Ground-state bootstrap of a tetrahedron of quartic oscillators

On the whole of ℝ⁴, with ħ = 1, H = ½(p_x² + p_y² + p_z² + p_w²) + V and
  V = 0.5(x² + y² + z² + w²) + 0.1(x⁴ + y⁴ + z⁴ + w⁴) + xy + [(x − w)⁴ + (x − z)⁴ + (y − w)⁴ + (y − z)⁴ + (z − w)⁴] + (x + y + z + w).
Bound the ground energy E₀ on both sides.

Bounds, including derived ones, are rounded outwards (lower ones down, upper ones up). Widths, growth factors and percentages come from the printed numbers, and keep two significant digits.

The ground state is invariant under (z, w) → (w, z) and (x, y) → (y, x). The partial derivatives of V are
  V_x = 8.4x³ − 12x²z − 12x²w + 12xz² + 12xw² − 4z³ − 4w³ + x + y + 1
  V_y = 8.4y³ − 12y²z − 12y²w + 12yz² + 12yw² − 4z³ − 4w³ + x + y + 1
  V_z = −4x³ + 12x²z − 12xz² − 4y³ + 12y²z − 12yz² + 12.4z³ − 12z²w + 12zw² − 4w³ + z + 1
  V_w = −4x³ + 12x²w − 12xw² − 4y³ + 12y²w − 12yw² − 4z³ + 12z²w − 12zw² + 12.4w³ + w + 1
Stationarity, ⟨[H, O]⟩ = 0, gives
  O = xp_x: ⟨p_x²⟩ = 8.4⟨x⁴⟩ − 12⟨x³z⟩ − 12⟨x³w⟩ + 12⟨x²z²⟩ + 12⟨x²w²⟩ − 4⟨xz³⟩ − 4⟨xw³⟩ + ⟨x²⟩ + ⟨xy⟩ + ⟨x⟩
  O = zp_z: ⟨p_z²⟩ = −4⟨x³z⟩ + 12⟨x²z²⟩ − 12⟨xz³⟩ − 4⟨y³z⟩ + 12⟨y²z²⟩ − 12⟨yz³⟩ + 12.4⟨z⁴⟩ − 12⟨z³w⟩ + 12⟨z²w²⟩ − 4⟨zw³⟩ + ⟨z²⟩ + ⟨z⟩
  O = p_x: 8.4⟨x³⟩ − 12⟨x²z⟩ − 12⟨x²w⟩ + 12⟨xz²⟩ + 12⟨xw²⟩ − 4⟨z³⟩ − 4⟨w³⟩ + ⟨x⟩ + ⟨y⟩ + 1 = 0
  O = p_z: −4⟨x³⟩ + 12⟨x²z⟩ − 12⟨xz²⟩ − 4⟨y³⟩ + 12⟨y²z⟩ − 12⟨yz²⟩ + 12.4⟨z³⟩ − 12⟨z²w⟩ + 12⟨zw²⟩ − 4⟨w³⟩ + ⟨z⟩ + 1 = 0
  O = xp_z − zp_x: −4⟨x⁴⟩ + 3.6⟨x³z⟩ + 12⟨x²zw⟩ − 4⟨xy³⟩ + 12⟨xy²z⟩ − 12⟨xyz²⟩ + 0.4⟨xz³⟩ − 12⟨xz²w⟩ − 4⟨xw³⟩ + 4⟨z⁴⟩ + 4⟨zw³⟩ − ⟨yz⟩ + ⟨x⟩ − ⟨z⟩ = 0
  O = xp_w − wp_x: −4⟨x⁴⟩ + 3.6⟨x³w⟩ + 12⟨x²zw⟩ − 4⟨xy³⟩ + 12⟨xy²w⟩ − 12⟨xyw²⟩ − 4⟨xz³⟩ − 12⟨xzw²⟩ + 0.4⟨xw³⟩ + 4⟨z³w⟩ + 4⟨w⁴⟩ − ⟨yw⟩ + ⟨x⟩ − ⟨w⟩ = 0
So E₀ = ⟨ε⟩, with ε = 6.3x⁴ − 12x³z − 12x³w + 18x²z² + 18x²w² − 12xz³ − 12xw³ + 6.3y⁴ − 12y³z − 12y³w + 18y²z² + 18y²w² − 12yz³ − 12yw³ + 9.3z⁴ − 12z³w + 18z²w² − 12zw³ + 9.3w⁴ + x² + 2xy + y² + z² + w² + 1.5x + 1.5y + 1.5z + 1.5w.

Every state has ⟨O†O⟩ ≥ 0, and the ground state also has ⟨O†[H, O]⟩ ≥ 0, as O cannot lower its energy. For O = ∂_x + W, with a polynomial W, these are ⟨P⟩ ≥ 0 and ⟨N⟩ ≥ 0, where
  P = xV_x + W² − W_x, N = ½V_xx − 2WV_x + 0.5|∇W|², and likewise in the other variables.

From above:
  O = ∂_x + 3.6x − 0.1z − 0.1w: N₁ = −60.48x⁴ + 88.08x³z + 88.08x³w − 88.8x²z² − 4.8x²zw − 88.8x²w² + 31.2xz³ + 2.4xz²w + 2.4xzw² + 31.2xw³ − 0.8z⁴ − 0.8z³w − 0.8zw³ − 0.8w⁴ + 5.4x² − 7.2xy − 11.8xz − 11.8xw + 0.2yz + 0.2yw + 6z² + 6w² − 7.2x + 0.2z + 0.2w + 6.99
  O = ∂_y + 3.6y − 0.1z − 0.1w: N₂ = −60.48y⁴ + 88.08y³z + 88.08y³w − 88.8y²z² − 4.8y²zw − 88.8y²w² + 31.2yz³ + 2.4yz²w + 2.4yzw² + 31.2yw³ − 0.8z⁴ − 0.8z³w − 0.8zw³ − 0.8w⁴ − 7.2xy + 0.2xz + 0.2xw + 5.4y² − 11.8yz − 11.8yw + 6z² + 6w² − 7.2y + 0.2z + 0.2w + 6.99
  O = ∂_z − 0.1x − 0.1y + 4.1z − 0.1w: N₃ = −0.8x⁴ − 0.8x³y + 35.2x³z − 0.8x³w + 2.4x²yz − 100.8x²z² + 2.4x²zw − 0.8xy³ + 2.4xy²z − 4.8xyz² + 100.88xz³ − 4.8xz²w + 2.4xzw² − 0.8xw³ − 0.8y⁴ + 35.2y³z − 0.8y³w − 100.8y²z² + 2.4y²zw + 100.88yz³ − 4.8yz²w + 2.4yzw² − 0.8yw³ − 101.68z⁴ + 100.88z³w − 100.8z²w² + 35.2zw³ − 0.8w⁴ + 6x² − 11.8xz + 6y² − 11.8yz + 10.4z² − 11.8zw + 6w² + 0.2x + 0.2y − 8.2z + 0.2w + 8.92
  O = ∂_w − 0.1x − 0.1y − 0.1z + 4.1w: N₄ = −0.8x⁴ − 0.8x³y − 0.8x³z + 35.2x³w + 2.4x²yw + 2.4x²zw − 100.8x²w² − 0.8xy³ + 2.4xy²w − 4.8xyw² − 0.8xz³ + 2.4xz²w − 4.8xzw² + 100.88xw³ − 0.8y⁴ − 0.8y³z + 35.2y³w + 2.4y²zw − 100.8y²w² − 0.8yz³ + 2.4yz²w − 4.8yzw² + 100.88yw³ − 0.8z⁴ + 35.2z³w − 100.8z²w² + 100.88zw³ − 101.68w⁴ + 6x² − 11.8xw + 6y² − 11.8yw + 6z² − 11.8zw + 10.4w² + 0.2x + 0.2y + 0.2z − 8.2w + 8.92
  −ε − 0.15N₁ − 0.15N₂ − 0.13N₃ − 0.13N₄ + 0.32V_x + 0.32V_y + 0.32V_z + 0.32V_w = 2.98x⁴ + 0.208x³y − 5.684x³z − 5.684x³w − 0.312x²yz − 0.312x²yw + 8.424x²z² + 0.096x²zw + 8.424x²w² + 0.208xy³ − 0.312xy²z − 0.312xy²w + 0.624xyz² + 0.624xyw² − 5.6904xz³ − 0.048xz²w − 0.048xzw² − 5.6904xw³ + 2.98y⁴ − 5.684y³z − 5.684y³w + 8.424y²z² + 0.096y²zw + 8.424y²w² − 5.6904yz³ − 0.048yz²w − 0.048yzw² − 5.6904yw³ + 4.2624z⁴ − 5.4504z³w + 8.208z²w² − 5.4504zw³ + 4.2624w⁴ + 0.128x³ + 0.128y³ + 0.128z³ + 0.128w³ − 3.37x² + 0.16xy + 3.274xz + 3.274xw − 3.37y² + 3.274yz + 3.274yw − 4.932z² + 3.068zw − 4.932w² + 0.168x + 0.168y − 0.2z − 0.2w − 3.1362
This is −5.43 plus a sum of squares, whose exact Gram matrix has size 15.
Hence E₀ ≤ 5.43.

Give weight 1 to x, y, z and w and weight 2 to each momentum. Both conditions, for all O up to a total weight, and stationarity, for products of two such O, form a semidefinite program in the moments. Its least and greatest ⟨H⟩ bound E₀, and its duals are checked exactly. The width between the bounds is relative to the zero-point energy, E₀ − min V ≈ 4.80.

constraints | free moments | lower | upper | width | seconds
⟨V⟩ with position moments only | 29 | −1.3478 | none | — | 0.04
weight 2, without ⟨O†[H, O]⟩ ≥ 0 | 26 | 2.68 | none | — | 0.07
weight 2 (19 operators) | 40 | 2.68 | 4.62 | 0.40 | 0.1
weight 3 (55 operators) | 140 | 3.4447 | 3.525 | 0.017 | 2
weight 4 (140 operators) | 332 | 3.450104 | 3.45060 | 1.0×10⁻⁴ | 39

Trial states give E₀ ≤ 3.81 (Hartree product) and E₀ ≤ 3.450131 (15 oscillator states a variable). The bootstrap's upper bound passes the first at weight 3.

With constraints left out at weight 3, each bound's distance from the opposite end of the best interval, [3.450104, 3.450131], grows by the factor in brackets:

restriction | lower | upper
no O above weight 2 mixes three variables | 3.4441 (×1.1) | 3.526 (×1.0)
⟨O†O⟩ only without momenta | 0.92 (×470) | 4.44 (×13)
⟨O†[H, O]⟩ ≥ 0 only to weight 2, stationarity kept | 2.68 (×140) | 4.62 (×16)
⟨O†O⟩ only to weight 2 | 2.68 (×140) | 4.61 (×15)
no O of weight 3 acts on z or w | 2.95 (×92) | 4.26 (×11)

The same constraints bound other means. The further columns are uncertified.

mean of | certified at weight 3 | a loose optimum at weight 2, without ⟨O†[H, O]⟩ ≥ 0 | Hartree product state
x | [−0.5278, −0.5224] | −0.52 | −0.54
z | [−0.5674, −0.5589] | −0.55 | −0.57
x² | [0.4808, 0.4885] | 0.51 | 0.46
z² | [0.5018, 0.5118] | 0.51 | 0.47
xy | [0.2923, 0.3009] | 0.27 | 0.29
zw | [0.369, 0.380] | 0.36 | 0.33
yw | [0.3490, 0.3521] | 0.33 | 0.31
x⁴ | [0.539, 0.555] | 0.56 | 0.46
p_x² | [1.357, 1.388] | 1.10 | 1.49

The variance of z is at least 0.179, so the dipole sum rule makes its polarizability at least 4 × 0.179² ≥ 0.128. A Gaussian with variances 0.17, 0.17, 0.14 and 0.14, centred at (−0.54, −0.54, −0.57, −0.57), gives E₀ ≤ 3.831, above the best upper bound by 7.9% of the zero-point energy. The harmonic approximation min V + ½Σω, with min V ≈ −1.348 and ω ≈ 1.24, 1.40, 1.70, 2.12, gives 1.882, which is provably too low.